Is there a gap in a chain of 3 species with biased exchange?

Each site of an infinite chain has the states |0⟩, |1⟩, |2⟩, and H = Σhᵢ, where hᵢ acts on 2 consecutive sites as P₁ + P₂ + (1/2)P₃, with orthogonal projectors on
P₁: |02⟩ − 2|20⟩
P₂: |12⟩ − 2|21⟩
P₃: the span of |11⟩, |22⟩
Bound Δ, the infimum of the positive spectrum over all finite defects and domain walls between zero-energy states.

All bounds are rounded outwards (lower ones down, upper ones up). The percentage width comes from the printed bounds, as does the percentage after “at least”, which is rounded down.

The moves conserve the counts N(1) and N(2). Up to period 3, the repeating patterns on which no term acts are 0, 01 and 001.

Upper bounds. H maps a finite defect in such patterns only to other shapes and positions of it, and any positive level among these is at least Δ (z is the Bloch phase per step, tried at ±1). A search of hundreds of defects for low levels gave this example:
- …000 2 000… only hops, in steps of 1. On it 5H = 5 − 2z − 2z⁻¹. At z = 1 this is 1/5.

On 3 sites, h₁+h₂ splits the strings on which it acts into connected classes:
002 020 200 (and 2 more with this spectrum): [[1,−2,0], [−2,5,−2], [0,−2,4]]/5, eigenvalues 0, 3/5, 7/5
011 (and 1 more with this spectrum): 1/2
022 202 220 (and 2 more with this spectrum): [[7,−4,0], [−4,10,−4], [0,−4,13]]/10, characteristic polynomial (x − 1)(100x² − 200x + 59), eigenvalues (10 − √41)/10, 1, (10 + √41)/10
111 (and 1 more with this spectrum): 1

A short certificate, checked exactly, is M = {h₁,h₂} + ΣᵢΣ_P aᵢ(P) g(P) Pᵢ ≥ 0, where h = Σg(P) P:
projector | g | a₁, a₂ | g − Σa
P₁ | 1 | 0.5, 0.38 | 0.12
P₂ | 1 | 0.44, 0.44 | 0.12
P₃ | 1/2 | 0.19, 0.19 | 0.12
The anticommutators have total weight 1 at distance 1, as in H², and farther terms commute and have products ≥ 0. So the translates of M add up to at most H² − 0.12H, and Δ ≥ 0.12. On each class of connected states on which a term acts, M is
002 020 200: [[19,−58,40], [−58,181,−130], [40,−130,100]]/250, characteristic polynomial x(2500x² − 3000x + 63), eigenvalues 0, (30 − 3√93)/50, (30 + 3√93)/50
011 (and 1 more with this spectrum): 19/200
012 021 201: [[22,−64,40], [−64,193,−130], [40,−130,100]]/250, characteristic polynomial x(1250x² − 1575x + 63), eigenvalues 0, 0.0414, 1.22
022 202 220: [[395,−480,160], [−480,796,−672], [160,−672,1199]]/1000, eigenvalues 0.00509, 0.561, 1.82
102 120 210: [[19,−58,40], [−58,178,−124], [40,−124,88]]/250, characteristic polynomial x(31250x² − 35625x + 189), eigenvalues 0, 0.00533, 1.13
111 (and 1 more with this spectrum): 69/100
112 121 211 (and 1 more with this spectrum): [[383,−456,160], [−456,760,−696], [160,−696,1247]]/1000, eigenvalues 0.000254, 0.539, 1.85

Lower bounds. Let εₘ be the least nonzero level of m consecutive terms with open ends. Terms more than 1 apart commute, so their products are ≥ 0, and ‖h‖ ≤ 1. Squaring the block and adding its translates, as Knabe did, then gives Δ ≥ (mεₘ − 1)/(m − 1). Gosset and Mozgunov's weights j(m + 1 − j) on the terms give (ε₇ − 1/12) at m = 7. More flexibly, a semidefinite program makes Σᵢⱼhᵢhⱼ/(m − |i − j|) − γΣhᵢ/m + Y⊗1 − 1⊗Y ≥ 0 on the block, where Y acts on the excited states of m − 1 terms, within each class of strings that they connect. Over all translates Y cancels and only distant products are missing, so H² ≥ γH and Δ ≥ γ.
m | largest matrix | εₘ ≥ | in the class of | Knabe | Gosset–Mozgunov | unknowns in Y | γ | seconds
2 | 3 | 0.3596 | 022 | none | none | 4 | 0.199999 | 0.04
3 | 6 | 0.3014 | 0022 | none | 0.00194 | – | not run | 0.01
4 | 10 | 0.2711 | 00022 | 0.0281 | 0.0846 | – | not run | 0.03
5 | 20 | 0.2532 | 000022 | 0.0665 | 0.120 | – | not run | 0.06
6 | 35 | 0.2415 | 0000022 | 0.0898 | 0.139 | – | not run | 0.1
7 | 70 | 0.2335 | 00000022 | 0.105 | 0.150 | – | not run | 0.4

What mattered at m = 2. Each version of that inequality is limited by a worst block state (uncertified), whose products at distance 0, 1, … add up to about the best γ, in units of its energy.
version | % of its energy in the leading parts of h | products by distance | γ
Y = 0 | P₃: 75, P₂: 17, P₁: 8 | 0.624, −0.503 | 0.121
full | P₁: 67, P₂: 33 | 1.000, −0.800 | 0.199999

So 0.199999 ≤ Δ ≤ 1/5, a width of under 0.001% of the upper bound. The level ε₇ exceeds Δ by at least 16%.